Lehmann's bounds on four ³A₁ levels of Li₂H₂⁶⁺ (R × 2R rectangle, R = 1.25 bohr)

Two electrons move in the continuum around fixed nuclei: Li(1), Li(2), H(1) and H(2) go round a rectangle, whose side Li(1)–Li(2) is R and whose side Li(2)–H(1) is 2R, where R = 1.25. In atomic units Ĥ = h₁ + h₂ + 1/r₁₂, with h = −∇²/2 − 3/r_Li(1) − 3/r_Li(2) − 1/r_H(1) − 1/r_H(2). Energies omit the nuclear repulsion, 1/1.25 + 9/1.25 + 2·3/2.5 + 2·3/2.795 ≈ 12.547. The point group is C2v, with Li(1) at (0, −0.63, −0.63), Li(2) at (0, 0.63, −0.63), H(1) at (0, 0.63, 1.88) and H(2) at (0, −0.63, 1.88). In the sector ³A₁ (totally symmetric), the levels are E₀ ≤ E₁ ≤ …, with each multiplet counted once. Enclose the lowest few together.

Energy bounds are rounded outwards (lower ones and ρ down, upper ones up), and certified gaps are rounded up. Heights above E₀ and their percentages come from the printed bounds.

The states of h below −1.56 are counted by the eigenvalues above 1 of its Birman–Schwinger kernel. Expanding that in 2024 Sturmians, with a bound on the rest, shows that eigenvalue number 28 is at most 0.979, so there are only 27: 11×a₁ + 7×b₂ + 6×b₁ + 3×a₂. Gaussian orbitals |i⟩ approximate those, and 4×a₁ + b₁ + 2×b₂ + a₂ more allow for correlation. Bounds on their residuals prove h ≥ Σ eᵢ|i⟩⟨i| − 1.56(1 − P), where P projects on all 35. These are the main ones used below, with their radius about the centre of charge, their mean inverse distance from each kind of centre (which shows where they sit) and their e:

orbital | √⟨r²⟩ | ⟨1/r_Li(1)⟩ | ⟨1/r_H(1)⟩ | e
1a₁ | 0.968 | 1.89 | 0.38 | −8.150
1b₂ | 1.05 | 2.03 | 0.38 | −7.053
2a₁ | 1.35 | 0.78 | 0.64 | −4.226
3a₁ | 1.9 | 0.67 | 0.69 | −3.550
4a₁ | 1.7 | 0.89 | 0.40 | −3.278
2b₂ | 1.8 | 0.64 | 0.59 | −3.142
5a₁ | 1.9 | 0.75 | 0.63 | −3.134
6a₁ | 2.3 | 0.53 | 0.42 | −2.411
7a₁ | 2.5 | 0.48 | 0.47 | −2.122

Without repulsion a configuration has its bare energy, the sum of its e. A state with an electron outside P is only known to lie above −8.150 − 1.56 = −9.710, a ceiling on every bound from these orbitals. Bazley's projection restores part of the repulsion: by Cauchy–Schwarz, 1/r₁₂ is at least the operator that is (Q r₁₂ Q)⁻¹ on a set Q of configurations and 0 elsewhere, so that replacement lowers every level.

Alone in Q, a configuration is lifted by 1/⟨r₁₂⟩, which is less than its true ⟨1/r₁₂⟩, while the others stay at their bare energies. The lowest few are:

sector | configuration | bare | ⟨r₁₂⟩ | bare + 1/⟨r₁₂⟩ | ⟨1/r₁₂⟩
³A₁ | 1a₁ 2a₁ | −8.150 − 4.226 = −12.376 | 1.672 | −11.78 | 0.710
³A₁ | 1a₁ 3a₁ | −8.150 − 3.550 = −11.700 | 2.002 | −11.20 | 0.613
³A₁ | 1a₁ 4a₁ | −8.150 − 3.278 = −11.428 | 1.626 | −10.81 | 0.761
³A₁ | 1a₁ 5a₁ | −8.150 − 3.134 = −11.284 | 1.986 | −10.78 | 0.621
³A₁ | 1a₁ 6a₁ | −8.150 − 2.411 = −10.561 | 2.248 | −10.12 | 0.532
³A₁ | 1a₁ 7a₁ | −8.150 − 2.122 = −10.272 | 2.638 | −9.89 | 0.461
³A₁ | 1b₂ 2b₂ | −7.053 − 3.142 = −10.195 | 2.106 | −9.72 | 0.565

That projection supplies a ρ ≤ Eₙ. Take the lowest n Ritz functions ψ of K correlated Gaussians, with upper bounds λ and residuals r = (Ĥ − λ)ψ. If their matrix of (Ĥ − x)(Ĥ − ρ) has k negative eigenvalues, then at least k levels lie between x and ρ, so Eₙ₋ₖ > x. That is Lehmann's bound. Even with half its kinetic energy, h is certified to stay above −14.2. So with T the electrons' kinetic energy and any s > 0, Ĥ + c ≥ (T + s)/2 for c = 28.4 + s/2. Dividing the product by Ĥ + c gives a weighted bound, in which (ρ + c)μ takes the place of ‖r‖² when x is near λ, for a certified μ ≥ 2⟨r|(T + s)⁻¹|r⟩. For comparison, "one by one" estimates the gap from applying that to single functions from the top down, each taking as its ρ the better of the result for the level above and Bazley's bound on it.

³A₁ has 15·14/2 (a₁⊗a₁) + 9·8/2 (b₂⊗b₂) + 7·6/2 (b₁⊗b₁) + 4·3/2 (a₂⊗a₂) = 168 configurations. With Q made from the lowest orbitals:

orbitals | size of Q | E₀ ≥ | E₁ ≥ | E₂ ≥ | E₃ ≥ | E₄ ≥
3 | 1 | −11.778 | −11.700 | −11.428 | −11.284 | −10.561
6 | 6 | −11.768 | −11.284 | −11.154 | −10.812 | −10.561
9 | 11 | −11.757 | −11.153 | −10.851 | −10.676 | −10.561
13 | 22 | −11.750 | −11.144 | −10.842 | −10.674 | −10.272
27 | 94 | −11.745 | −11.126 | −10.825 | −10.650 | −10.100
31 | 130 | −11.737 | −11.115 | −10.814 | −10.643 | −10.096
35 | 168 | −11.733 | −11.104 | −10.804 | −10.627 | −10.094

Take n = 4, ρ = −10.094, s = 10 and c = 33.4. In brackets is each Ritz value's gap to its weighted lower bound, with both rounded outwards:

K | λ₀ | λ₁ | λ₂ | λ₃ | seconds
8 | −11.528 (no bound) | −10.843 (no bound) | −10.582 (no bound) | −9.920 (no bound) | 0.5
16 | −11.632 (9.793) | −10.969 (5.513) | −10.704 (2.322) | −10.387 (2.431) | 1.0
32 | −11.697 (3.087) | −11.059 (1.118) | −10.767 (1.255) | −10.534 (1.169) | 3.0
64 | −11.713 (0.121) | −11.078 (0.286) | −10.783 (0.505) | −10.582 (0.423) | 8.4
128 | −11.717 (0.025) | −11.083 (0.054) | −10.787 (0.059) | −10.589 (0.143) | 26
256 | −11.7183 (0.0043) | −11.0847 (0.0100) | −10.7882 (0.0099) | −10.590 (0.024) | 90

At K = 256, the certified gaps compare with the estimates from the matrix's diagonal alone:

level | ‖r‖²/(ρ − λ) | unweighted gap | μ(ρ + c)/(ρ − λ) | weighted gap | one by one
E₀ | 1.54/1.6243 ≈ 0.95 | 2.5 | 0.000292·23.306/1.6243 ≈ 0.0042 | 0.0043 | 0.011
E₁ | 1.58/0.9907 ≈ 1.6 | 2.0 | 0.000423·23.306/0.9907 ≈ 0.010 | 0.0100 | 0.034
E₂ | 1.58/0.6942 ≈ 2.3 | 2.0 | 0.000293·23.306/0.6942 ≈ 0.0098 | 0.0099 | 0.038
E₃ | 1.79/0.496 ≈ 3.6 | 2.1 | 0.000488·23.306/0.496 ≈ 0.023 | 0.024 | 0.023

Unweighted, λ − ‖r‖²/(ρ − λ) is lower for the top function (about −14.19) than for the first (−12.67), and counting down from ρ gives the lowest bound to E₀.

level | leading configurations (uncertified) | best enclosure | height above E₀
E₀ | 1a₁ 2a₁ 93%, 1a₁ 3a₁ 5% | [−11.7226, −11.7183] | —
E₁ | 1a₁ 3a₁ 90%, 1a₁ 2a₁ 5% | [−11.0947, −11.0847] | [0.6236, 0.6379] (±1.1%)
E₂ | 1a₁ 4a₁ 59%, 1a₁ 5a₁ 36% | [−10.7981, −10.7882] | [0.9202, 0.9344] (±0.77%)
E₃ | 1a₁ 5a₁ 58%, 1a₁ 4a₁ 36% | [−10.614, −10.590] | [1.1043, 1.1326] (±1.3%)